Choosing moments to bound the energy of the complete graph on 5 sites in the Hubbard model

The five sites have one orbital each, and the 10 bonds are 1–2–3–4–5, 1–3, 1–4, 1–5, 2–4, 2–5 and 3–5. The Hamiltonian is H = −t Σ hᵢⱼ + U Σ nᵢ↑nᵢ↓, where hᵢⱼ = Σσ (c†ᵢσ cⱼσ + h.c.) hops along a bond. Here t = −1 and U = 8, so energies are in units of |t|.

E₀ is the lowest energy of this finite lattice model with five electrons. Which of nine families of constraints raise a lower bound on it most?

Bounds are rounded outwards (lower ones down, upper ones up, after a tiny safety margin that can shift even round values), and in the table of candidates, shares between 1.5% and 2% are rounded down. Unless stated otherwise, gaps and percentages come from the printed numbers.

The one-electron levels are −1 (four times) and 4, so five free electrons leave an open shell, with five in the four orbitals at −1, at a total of −5.00. With the interaction, the best determinant found gives E₀ ≤ −1.43636, and a numerical eigenvector of spin 1/2 over 100 determinants gives E₀ ≤ −1.75616. Their difference, 0.31980, serves as the correlation energy.

A ground state chosen with total Sᶻ = ½ makes the matrix ⟨A†B⟩ positive semidefinite for A, B in any list of operators, and has ⟨A†(Σnᵢ − 5)⟩ = ⟨A†(Sᶻ − ½)⟩ = 0, so the least ⟨H⟩ under these conditions is a lower bound. The first list has 1, cᵢσ, nᵢ, nᵢ↑nᵢ↓, cᵢ↑cᵢ↓, the spins Sᵢ and their adjoints. Operators that lead to an impossible sector are set to annihilate the state. Averaging over the 120 permutations of the sites that preserve H leaves 13 unknown moments, and the bound is −5.00001, which up to rounding is no better than dropping the interaction. No state has the optimal moments found. They make site 1 empty, single and double with probabilities p₀ = 0.000, p₁ = 1.000 and p₂ = 0.000, for which Cauchy–Schwarz limits √(⟨h₁₂⟩² + ⟨h₁₃⟩² + ⟨h₁₄⟩² + ⟨h₁₅⟩²) to √(8p₁)(√p₀ + √p₂) = 0.00, yet they have √(0.500² + 0.500² + 0.500² + 0.500²) = 1.00.

At site 1 the equations of motion are
  [c₁↑, H] = c₂↑ + c₃↑ + c₄↑ + c₅↑ + 8n₁↓c₁↑,
  [n₁↓c₁↑, H] = 8n₁↓c₁↑ + (n₁↓c₂↑ − S⁻₁c₂↓ + c†₂↓c₁↑c₁↓) + (n₁↓c₃↑ − S⁻₁c₃↓ + c†₃↓c₁↑c₁↓) + (n₁↓c₄↑ − S⁻₁c₄↓ + c†₄↓c₁↑c₁↓) + (n₁↓c₅↑ − S⁻₁c₅↓ + c†₅↓c₁↑c₁↓).
They suggest some of these nine candidates, each taken together with adjoints, spin-rotated images and i ↔ j:
- Hubbard operators: nᵢ↓cᵢ↑ on the 5 sites
- hops: Σσ c†ᵢσ cⱼσ on the 10 bonds
- spin-flip hops: c†ᵢ↑cⱼ↓ on the 10 bonds
- spin-dressed electrons: Sᶻᵢcⱼ↑ + S⁻ᵢcⱼ↓ on the 10 bonds
- pair-dressed holes: c†ⱼ↓cᵢ↑cᵢ↓ on the 10 bonds
- spin-3/2 operators: S⁺ᵢcⱼ↓ on the 10 bonds
- electron triples: cᵢ↑cᵢ↓cⱼ↑ on the 10 bonds
- two-site density matrices: ρ ⪰ 0 on the 10 bonds
- three-site density matrices: ρ ⪰ 0 on the 10 connected triples

Each round tries every candidate left. The table gives the share of the remaining gap that it closes, and the best is kept. A row ends when its family is kept. We stop after six rounds. Figures for sets whose bounds aren't printed use unrounded values.

candidate | round 1 | round 2 | round 3 | round 4 | round 5 | round 6
Hubbard operators | 65% | 75%
hops | 40% | 49% | 34% | 53% | 0% | 1.7%
spin-flip hops | 1.6% | 15% | 12% | 0.3% | 0% | 0%
spin-dressed electrons | 0% | 20% | 88%
pair-dressed holes | 28% | 5% | 16% | 11% | 38%
spin-3/2 operators | 0% | 8% | 9% | 62%
electron triples | 0% | 22% | 35% | 1.8% | 0% | 8%
two-site density matrices | 50% | 0% | 0% | 0% | 0% | 0%
three-site density matrices | 65%

round | added | moments | largest block | seconds for the kept set | E₀ ≥ | gap/correlation energy
1 | three-site density matrices | 59 | 9 | 0.1 | −2.88094 | 352%
2 | Hubbard operators | 59 | 9 | 0.09 | −2.03730 | 88%
3 | spin-dressed electrons | 61 | 9 | 0.1 | −1.79068 | 11%
4 | spin-3/2 operators | 64 | 14 | 0.5 | −1.76916 | 4.1%
5 | pair-dressed holes | 67 | 19 | 0.6 | −1.76417 | 2.5%
6 | electron triples | 67 | 19 | 0.8 | −1.76351 | 2.3%

The electron triples work together with the three-site density matrices: they raise the bound by under 0.001 in round 1, but by 0.250 in round 2. Once the spin-3/2 operators are in, the gain from hops falls from 0.018 to under 0.001. Leaving one family out of the final set multiplies its gap by 1.39 (three-site density matrices), 2.4 (Hubbard operators), 16 (spin-dressed electrons), 4.1 (spin-3/2 operators), 1.77 (pair-dressed holes) and 1.09 (electron triples).

Here are some uncertified moments of the optima found, beside the symmetry-averaged trial state's.

moment | round 1 | round 2 | round 6 | trial state
⟨n₁↑n₁↓⟩ | 0.052 | 0.038 | 0.035 | 0.034
⟨h₁₂⟩ | −0.495 | −0.356 | −0.315 | −0.313
⟨S₁·S₂⟩ | −0.131 | −0.136 | −0.137 | −0.137

With the multipliers checked in interval arithmetic, the families kept give −1.76351 ≤ E₀ ≤ −1.75616. For other values of U, here is the bracket with the first list and Hubbard operators, and the share of it that one more family closes.

U | −8 | −2 | 1 | 2 | 4 | 16
E₀ ≤ | −19.547 | −8.359 | −4.271 | −3.670 | −2.772 | −0.963
E₀ ≥ | −19.948 | −8.637 | −4.617 | −4.270 | −3.701 | −1.863
hops | 0% | 0% | 0% | 0% | 2% | 2%
spin-flip hops | 0% | 3% | 0% | 0% | 0% | 0%
spin-dressed electrons | 25% | 31% | 91% | 92% | 95% | 98%
pair-dressed holes | 9% | 9% | 1% | 2% | 5% | 7%
spin-3/2 operators | 81% | 96% | 1% | <0.1% | 2% | 9%
electron triples | 0% | 0% | 48% | 45% | 44% | 54%
two-site density matrices | 81% | 96% | 48% | 48% | 55% | 71%
three-site density matrices | 81% | 96% | 52% | 55% | 64% | 81%